A lower bound worked in full for formyl cyanide (NCCHO) with C1–C2 at 2.1 Å, (4e, 4o)

The model geometry is planar Cs, with these bond lengths in Å: C1–O 1.19; C1–C2 1.45; C2–N 1.14; C1–H 1.12. Angles: C1–C2–N 180°, O–C1–C2 127°, H–C1–C2 110°. From there C1–C2 is set to 2.1 Å, the pieces moving rigidly. H is the Coulomb Hamiltonian of 4 electrons in the 4 natural orbitals of a ¹A′ CASSCF/cc-pVDZ solution, with 12 inner orbitals (11 a′, 1 a″) kept full.

Orbitals (Cs labels; main atomic weights):
1 (a′): σ(C1–C2); C2 2p 35%, C2 2s 27%, C1 2p 25%
2 (a″): π(C1–O); O 2p 62%, C1 2p 36%
3 (a″): π*(C1–O); C1 2p 62%, O 2p 36%
4 (a′): σ*(C1–C2); C1 2p 36%, C2 2s 17%, C2 2p 16%

With E_pq = Σ_σ a†_pσ a_qσ, and leaving out the constant energy of the nuclei and inner orbitals, H = Σ h_pq E_pq + ½ Σ (pq|rs)(E_pq E_rs − δ_qr E_ps). The integrals below, rounded to whole millihartrees (mEh), define this finite model, whose lower bounds say nothing about the continuum. Those not related to them by permutation symmetry are zero.
h₁₁ = −1697, h₂₂ = −1788, h₃₃ = −1420, h₄₄ = −1419, h₁₄ = −99, h₂₃ = −12
(11|11) = 538, (22|22) = 588, (33|33) = 596, (44|44) = 547, (11|22) = 292, (11|33) = 326, (11|44) = 517, (22|33) = 571, (22|44) = 354, (33|44) = 397
(12|12) = 5, (13|13) = 11, (14|14) = 161, (23|23) = 183, (24|24) = 10, (34|34) = 20
(11|14) = −64, (11|23) = −54, (12|13) = −6, (12|24) = 7, (12|34) = −8, (13|24) = −8, (13|34) = 14, (14|22) = 91, (14|23) = −19, (14|33) = 106, (14|44) = −9, (22|23) = 101, (23|33) = 56, (23|44) = −58, (24|34) = −11

Enclose its lowest singlet energy E by a trial state and a certificate short enough to check.

Energy bounds are rounded outwards (lower ones down, upper ones up), and floors on eigenvalues and the certificate's constant are rounded down. Gaps come from the printed energies.

The determinant Φ with occupations |2200⟩ has E₀ = 2h₁₁ + 2h₂₂ + (11|11) + (22|22) + 4(11|22) − 2(12|12) = −4686. These orthogonal functions have its spin:
E₃₂²Φ/2, with coupling to Φ (23|23) = 183, lies −2h₂₂ + 2h₃₃ − (22|22) + (33|33) − 4(11|22) + 4(11|33) + 2(12|12) − 2(13|13) = 868 above it
E₄₁²Φ/2, with coupling to Φ (14|14) = 161, lies −2h₁₁ + 2h₄₄ − (11|11) + (44|44) − 4(11|22) + 4(22|44) + 2(12|12) − 2(24|24) = 803 above it
E₃₁²E₄₂²Φ/4, with coupling to Φ 0
On Φ and these, H − E₀ has the lower triangle [0; 183, 868; 161, 0, 803; 0, 161, 183, 1699]. The coefficients 1, −0.2, −0.19, 0.04 give E ≤ −4686 − 73.3109/1.0777 ≤ −4754.02. Full CI, which is numerically exact, gives E ≤ −4755.053, so the correlation energy E₀ − E is 69.053 mEh.

On 4 electrons, H is a sum over pairs of K = (h + h′)/3 + v, where h and h′ act on the pair's two electrons and v is their repulsion. A singlet has on average 3 singlet and 3 triplet pairs. Each costs at least K's lowest eigenvalue for its spin (the D condition). The normalized pair 11 has 2×(−1697)/3 + 538 = −593.3, and 12 has (−1697 − 1788)/3 + 292 ± 5. Here are K's blocks, as rounded lower triangles, each with a floor on its eigenvalues that was proved by exact elimination.
Singlet 11, 14, 22, 23, 33, 44: [−593.3; −137.2, −360.7; 5.0, 9.9, −604.0; −8.5, −16.0, 137.2, −315.3; 11.0, 19.8, 183.0, 73.5, −350.7; 161.0, −59.4, 10.0, −15.6, 20.0, −399.0] ≥ −720.9
Singlet 12, 13, 24, 34: [−864.7; −64.0, −702.0; 65.0, −27.0, −705.0; −27.0, 87.0, −73.0, −529.3] ≥ −902.7
Triplet 12, 13, 24, 34: [−874.7; −52.0, −724.0; −51.0, 11.0, −725.0; 11.0, −59.0, −51.0, −569.3] ≥ −903.8
Triplet 14: at least −682.7
Triplet 23: at least −681.4
So E ≥ −3×902.7 − 3×903.8 = −5419.5, a gap of 962% of the correlation energy.

Holes give the Q condition. The full shell has the Fock elements F₁₁ = −1697 + 538 + 2×292 − 5 + 2×326 − 11 + 2×517 − 161 = 934, F₂₂ = −1788 + 588 + 2×292 − 5 + 2×571 − 183 + 2×354 − 10 = 1036, F₃₃ = −1420 + 596 + 2×326 − 11 + 2×571 − 183 + 2×397 − 20 = 1550, F₄₄ = −1419 + 547 + 2×517 − 161 + 2×354 − 10 + 2×397 − 20 = 1473, F₁₄ = 201 and F₂₃ = −62, and the energy tr(h + F) = −1331. Its 4 holes have −F for h and the same repulsion, and form 3 singlet and 3 triplet pairs.
Singlet 11, 14, 22, 23, 33, 44: [−84.7; −185.3, −124.3; 5.0, 9.9, −102.7; −8.5, −16.0, 172.1, −108.0; 11.0, 19.8, 183.0, 108.4, −437.3; 161.0, −107.5, 10.0, −15.6, 20.0, −435.0] ≥ −530.1
Singlet 12, 13, 24, 34: [−359.7; −39.3, −491.0; 31.0, −27.0, −472.3; −27.0, 53.0, −48.3, −590.7] ≥ −622.0
Triplet 12, 13, 24, 34: [−369.7; −27.3, −513.0; −17.0, 11.0, −492.3; 11.0, −25.0, −26.3, −630.7] ≥ −639.7
Triplet 14: at least −446.4
Triplet 23: −474.0
So E ≥ −1331 − 3×622.0 − 3×639.7 = −5116.1, a gap of 523%.

Subtracting squares first does better. Let γ_pq = ⟨E_pq⟩ and Γ_pq,rs = Σ_στ ⟨a†_pσ a†_qτ a_sτ a_rσ⟩ = Γ_qp,sr = Γ_rs,pq in a real state, so that ⟨H⟩ = Σ h_pq γ_pq + ½ Σ (pr|qs) Γ_pq,rs. ‖B‖² is ⟨B†B⟩ summed over any spin components, P†_pq = a†_p↑a†_q↓ + a†_q↑a†_p↓ (one term if p = q), and σ_pq = a†_p σ a_q with Pauli's matrices.
s₁ = ‖P†₁₁ − 0.49P†₁₄ + 0.19P†₄₄‖² = 1.5163 − 1.2401γ₁₁ − 0.2762γ₄₄ + 1.1662γ₁₄ + 0.5Γ₁₁,₁₁ + 0.2401Γ₁₄,₁₄ + 0.2401Γ₁₄,₄₁ + 0.01805Γ₄₄,₄₄ − 0.98Γ₁₁,₁₄ + 0.19Γ₁₁,₄₄ − 0.1862Γ₁₄,₄₄
s₂ = ‖P†₂₂ + 0.54P†₂₃ + 0.21P†₃₃‖² = 1.6273 − 1.2916γ₂₂ − 0.3357γ₃₃ − 1.3068γ₂₃ + 0.5Γ₂₂,₂₂ + 0.2916Γ₂₃,₂₃ + 0.2916Γ₂₃,₃₂ + 0.02205Γ₃₃,₃₃ + 1.08Γ₂₂,₂₃ + 0.21Γ₂₂,₃₃ + 0.2268Γ₂₃,₃₃
s₃ = ‖σ₂₃ − 0.21σ₃₂ + 0.04σ₄₁‖² = 0.0048γ₁₁ + 0.1323γ₂₂ + 3γ₃₃ − 0.0032Γ₁₄,₁₄ − 0.0016Γ₁₄,₄₁ − 2.0882Γ₂₃,₂₃ − 1.0441Γ₂₃,₃₂ − 0.16Γ₁₂,₃₄ − 0.08Γ₁₂,₄₃ + 0.0336Γ₁₃,₂₄ + 0.0168Γ₁₃,₄₂ + 1.26Γ₂₂,₃₃
s₄ = ‖E₁₄ + 0.2E₄₁ − 0.09E₂₃ − 0.07E₃₂‖² = 0.04γ₁₁ + 0.0049γ₂₂ + 0.0081γ₃₃ + γ₄₄ + 1.04Γ₁₄,₄₁ + 0.013Γ₂₃,₃₂ + 0.4Γ₁₁,₄₄ − 0.176Γ₁₂,₄₃ − 0.208Γ₁₃,₄₂ + 0.0126Γ₂₂,₃₃
s₅ = ‖E₂₄ + 0.56E₂₁ − 0.44E₃₄ + 0.4E₁₂‖² = 0.3136γ₁₁ + 0.16γ₂₂ + 1.1936γ₄₄ + 1.12γ₁₄ + 0.4736Γ₁₂,₂₁ + Γ₂₄,₄₂ + 0.1936Γ₃₄,₄₃ + 0.448Γ₁₁,₂₂ + 1.12Γ₁₂,₂₄ − 0.4928Γ₁₃,₂₄ + 0.8Γ₁₄,₂₂ − 0.352Γ₁₄,₂₃ − 0.88Γ₂₄,₄₃
s₆ = ‖E₁₂ + 0.92E₃₄ − 0.62E₂₁ + 0.35E₂₄‖² = 0.3844γ₁₁ + γ₂₂ + 0.9689γ₄₄ − 0.434γ₁₄ + 1.3844Γ₁₂,₂₁ + 0.1225Γ₂₄,₄₂ + 0.8464Γ₃₄,₄₃ − 1.24Γ₁₁,₂₂ − 0.434Γ₁₂,₂₄ − 1.1408Γ₁₃,₂₄ + 0.7Γ₁₄,₂₂ + 1.84Γ₁₄,₂₃ + 0.644Γ₂₄,₄₃
s₇ = ‖E₁₃ − 0.43E₁₂‖² = 0.1849γ₂₂ + γ₃₃ − 0.86γ₂₃ + 0.1849Γ₁₂,₂₁ + Γ₁₃,₃₁ − 0.86Γ₁₂,₃₁

In ⟨H⟩ − 282.2s₁ − 253s₂ − 64.6s₃ − 161s₄ − 11s₅ − 3s₆ − 10.5s₇, these coefficients change:
constant: −1.5163×282.2 − 1.6273×253 ≥ −839.61
γ₁₁: −1697 + 1.2401×282.2 − 0.0048×64.6 − 0.04×161 − 0.3136×11 − 0.3844×3 ≈ −1358.4
γ₂₂: −1788 + 1.2916×253 − 0.1323×64.6 − 0.0049×161 − 0.16×11 − 3 − 0.1849×10.5 ≈ −1477.26
γ₃₃: −1420 + 0.3357×253 − 3×64.6 − 0.0081×161 − 10.5 ≈ −1540.67
γ₄₄: −1419 + 0.2762×282.2 − 161 − 1.1936×11 − 0.9689×3 ≈ −1518.09
γ₁₄: −198 − 1.1662×282.2 − 1.12×11 + 0.434×3 ≈ −538.12
γ₂₃: −24 + 1.3068×253 + 0.86×10.5 ≈ 315.65
Γ₁₁,₁₁: 269 − 0.5×282.2 = 127.9
Γ₁₂,₂₁: 5 − 0.4736×11 − 1.3844×3 − 0.1849×10.5 ≈ −6.3
Γ₁₃,₃₁: 11 − 10.5 = 0.5
Γ₁₄,₁₄: 517 − 0.2401×282.2 + 0.0032×64.6 ≈ 449.45
Γ₁₄,₄₁: 161 − 0.2401×282.2 + 0.0016×64.6 − 1.04×161 ≈ −74.09
Γ₂₂,₂₂: 294 − 0.5×253 = 167.5
Γ₂₃,₂₃: 571 − 0.2916×253 + 2.0882×64.6 ≈ 632.12
Γ₂₃,₃₂: 183 − 0.2916×253 + 1.0441×64.6 − 0.013×161 ≈ 174.58
Γ₂₄,₄₂: 10 − 11 − 0.1225×3 ≈ −1.37
Γ₃₃,₃₃: 298 − 0.02205×253 ≈ 292.42
Γ₃₄,₄₃: 20 − 0.1936×11 − 0.8464×3 ≈ 15.33
Γ₄₄,₄₄: 273.5 − 0.01805×282.2 ≈ 268.41
Γ₁₁,₁₄: −128 + 0.98×282.2 ≈ 148.56
Γ₁₁,₂₂: 5 − 0.448×11 + 1.24×3 ≈ 3.79
Γ₁₁,₄₄: 161 − 0.19×282.2 − 0.4×161 ≈ 42.98
Γ₁₂,₂₄: 14 − 1.12×11 + 0.434×3 ≈ 2.98
Γ₁₂,₃₁: −12 + 0.86×10.5 = −2.97
Γ₁₂,₃₄: −16 + 0.16×64.6 ≈ −5.66
Γ₁₂,₄₃: −38 + 0.08×64.6 + 0.176×161 ≈ −4.5
Γ₁₃,₂₄: −16 − 0.0336×64.6 + 0.4928×11 + 1.1408×3 ≈ −9.33
Γ₁₃,₄₂: −38 − 0.0168×64.6 + 0.208×161 ≈ −5.6
Γ₁₄,₂₂: 14 − 0.8×11 − 0.7×3 = 3.1
Γ₁₄,₂₃: −16 + 0.352×11 − 1.84×3 ≈ −17.65
Γ₁₄,₄₄: −18 + 0.1862×282.2 ≈ 34.55
Γ₂₂,₂₃: 202 − 1.08×253 = −71.24
Γ₂₂,₃₃: 183 − 0.21×253 − 1.26×64.6 − 0.0126×161 ≈ 46.45
Γ₂₃,₃₃: 112 − 0.2268×253 ≈ 54.62
Γ₂₄,₄₃: −22 + 0.88×11 − 0.644×3 ≈ −14.25
Sharing each, unrounded, among its equal moments gives new integrals, and a new K.
Singlet 11, 14, 22, 23, 33, 44: [−649.80; −21.79, −583.47; 3.79, 2.19, −649.84; −8.49, −16.82, 24.03, −199.27; 11.00, 19.80, 46.45, 113.02, −442.27; 42.98, −102.41, 10.00, −15.56, 20.00, −475.25] ≥ −660.24
Singlet 12, 13, 24, 34: [−659.52; −2.88, −639.86; 2.80, −7.46, −645.82; −5.08, 30.31, −12.52, −607.26] ≥ −660.24
Triplet 12, 13, 24, 34: [−646.92; 0.09, −640.86; 0.18, −1.87, −643.08; −0.58, −2.31, 1.73, −637.92] ≥ −646.99
Triplet 14, 23: [−435.29; −0.82, −548.44] ≥ −548.45
So E ≥ −839.61 − 3×660.24 − 3×646.99 = −4761.30, a gap of 9.0%, and with the short trial state −4761.30 ≤ E ≤ −4754.02.

What each square buys, with the weights optimized afresh each time:
square | E ≥ with those up to it | E ≥ with all but it
s₁ | −5048 | −5089
s₂ | −4818.3 | −5048
s₃ | −4802.8 | −4809.5
s₄ | −4773.2 | −4798.3
s₅ | −4769.8 | −4771.0
s₆ | −4765.3 | −4766.6
s₇ | −4760.7 | −4765.3

A semidefinite program over all squares of aa, a†a† and a†a (DQG) certifies −4756.435 (a gap of 2.0%, in 0.03 s). Adding T1 and T2′, the sums of two squares of cubic operators whose three-electron terms cancel, gives −4755.065 (a gap of 0.017%, in 0.07 s).